TM gap above band 7 of a hexagonal photonic crystal of round rods, with plane group p6mm

Light in the plane of an infinite crystal obeys −∇²E = (2πν)² εE, for the field perpendicular to the plane, where ν is 1 over the vacuum wavelength. The cell is spanned by two unit vectors 120° apart. With centres in fractional coordinates, ε = 12 in discs of radius 0.13 centred at (1/3, 2/3) and (2/3, 1/3); and ε = 2 elsewhere. Bound max ν₇(k) and min ν₈(k) over the Brillouin zone.

Bounds, including that on |k|, are rounded outwards (lower ones down, upper ones up). So are the percentages that bound gap/midgap, which come from the printed bounds on ν.

Wave vectors are listed in the reciprocal basis, so exp(2πi G·r) is periodic for integers G = (h, j), and |G|² = (4/3)[h² + hj + j²]. The discs fill f = 2×π×0.13²/(√3/2) ≈ 0.1226 of the cell. So ε has mean 3.226 and Fourier coefficients 10 × f F S, where F = 2J₁(x)/x at x = 2π|G| × radius, and S is the mean of exp(−2πi G·r) over the centres. These are the first few, with each entry calculated from unrounded values:

G | G² | x | F | S | coefficient
(1, 0) | 4/3 | 0.94 | 0.893 | −0.5 | −0.547
(1, 1) | 4 | 1.63 | 0.702 | 1 | 0.860
(2, 0) | 16/3 | 1.89 | 0.616 | −0.5 | −0.378
(2, 1) | 28/3 | 2.50 | 0.399 | −0.5 | −0.245
(3, 0) | 12 | 2.83 | 0.283 | 1 | 0.347
(2, 2) | 16 | 3.27 | 0.143 | 1 | 0.176
(3, 1) | 52/3 | 3.40 | 0.105 | −0.5 | −0.065

Write [g] for a function's matrix in the kept plane waves. Ritz's method, with [ε], gives upper bounds. By Cauchy–Schwarz, multiplication by a positive g is at least the operator that is [1/g]⁻¹ on those waves and 0 on the rest. Apply that to g = c − ε, with a constant c > 12. The omitted waves then decouple and see ε = c. So replacing [ε] by c − [1/g]⁻¹ gives lower bounds, so long as each omitted wave has |k + G|² ≥ cν².

Symmetry and time reversal leave 1/12 of the zone, a triangle with corners Γ = (0, 0), M = (1/2, 0) and K = (1/3, 1/3). There |k| ≤ 0.667, so c = (least omitted |G| − 0.667)²/1.02², rounded down, serves up to ν = 1.02. Where a coarse search puts the edges:

waves | next G² | c | ν₇ at (3/8, 0) | ν₈ at (1/6, 1/6) | time
13 | 16/3 | 2.59 | ≤ 0.926, no lower bound | ≤ 0.960, no lower bound | 4 ms
43 | 52/3 | 11.7 | ≤ 0.852, no lower bound | ≤ 0.893, no lower bound | 7 ms
121 | 48 | 37.6 | [0.8238, 0.8332] | [0.8779, 0.8811] | 40 ms
349 | 388/3 | 110 | [0.8303, 0.8321] | [0.88006, 0.88061] | 0.4 s

With 349 waves, the symmetry points and corners have:

k | vacuum ν² | ν₇ | ν₈
Γ | 0, 4/3 (×6), 4 (×6) | [0.734, 0.736] | [0.958, 0.960]
M | 1/3 (×2), 1 (×2), 7/3 (×4) | [0.815, 0.817] | [0.897, 0.899]
K | 4/9 (×3), 16/9 (×3), 28/9 (×6) | [0.827, 0.830] | [0.937, 0.939]

The quadratic form is convex in k. So on a triangle, the top Ritz value in the centre's seven lowest states is greatest at a corner, and bounds ν₇ from above. Five triangles give ν₇ ≤ 0.8544:

corners | its ν there
Γ, (1/4, 0), (1/6, 1/6) | 0.7418, 0.8182, 0.8338
(1/6, 1/6), (1/3, 1/12), (1/4, 1/4) | 0.8442, 0.8338, 0.8276
(1/4, 0), M, (1/6, 1/6) | 0.8358, 0.8544, 0.8362
(1/4, 1/4), (1/3, 1/12), K | 0.8226, 0.8412, 0.8391
(1/3, 1/12), M, K | 0.8358, 0.8316, 0.8482

For ν₈, take the lower-bound form, replace it by its tangent in k at the centre, and add a large penalty, of rank seven, on its own seven lowest states there. The least eigenvalue is then at most ν₈², and concave in k, so it's least at a corner. Five triangles give ν₈ ≥ 0.8603:

corners | its ν there
Γ, (1/4, 0), (1/6, 1/6) | 0.9464, 0.8869, 0.8695
(1/6, 1/6), (1/3, 1/12), (1/4, 1/4) | 0.8611, 0.8756, 0.8866
(1/4, 0), M, (1/6, 1/6) | 0.8705, 0.8603, 0.8636
(1/4, 1/4), (1/3, 1/12), K | 0.8950, 0.8700, 0.9312
(1/3, 1/12), M, K | 0.8752, 0.8876, 0.9221

Now bisect the worst cell repeatedly, each half keeping its parent's bound if that is better.

triangles | max ν₇ ≤ | min ν₈ ≥ | gap/midgap ≥ | time
1 + 1 | 0.8868 | 0.7856 | not proved | 0.1 s
5 + 5 | 0.8544 | 0.8603 | 0.6% | 0.8 s
20 + 20 | 0.8377 | 0.8725 | 4.0% | 2.8 s
80 + 80 | 0.8347 | 0.8745 | 4.6% | 11 s
80 + 240 | 0.8347 | 0.8747 | 4.6% | 26 s

So 0.8347 < ν < 0.8747 has no TM mode. Conversely ν₇ ≥ 0.8328 at (11/32, 0) and ν₈ ≤ 0.8753 at about (0.208, 0.177), which encloses both edges and limits the ratio to 5.0%. Before rounding, the cutoff's uncertainty in those two levels makes up 95% of the enclosures' combined width. Those two Ritz states hold 68% and 32% of their electric energy where ε = 12.

TE modes fill this gap: band 7 runs from below 0.757 at Γ to above 0.98 at K.

With 151 waves and other sizes:

radius | max ν₇ | min ν₈
0.115 | [0.887, 0.906] | [0.886, 0.898]
0.125 | [0.837, 0.856] | [0.876, 0.882]
0.135 | [0.804, 0.818] | [0.867, 0.872]
0.145 | [0.774, 0.785] | [0.857, 0.863]

Raising ε anywhere lowers every frequency, so 0.856 < ν < 0.867 stays free of TM modes even if each radius errs independently by up to 0.005.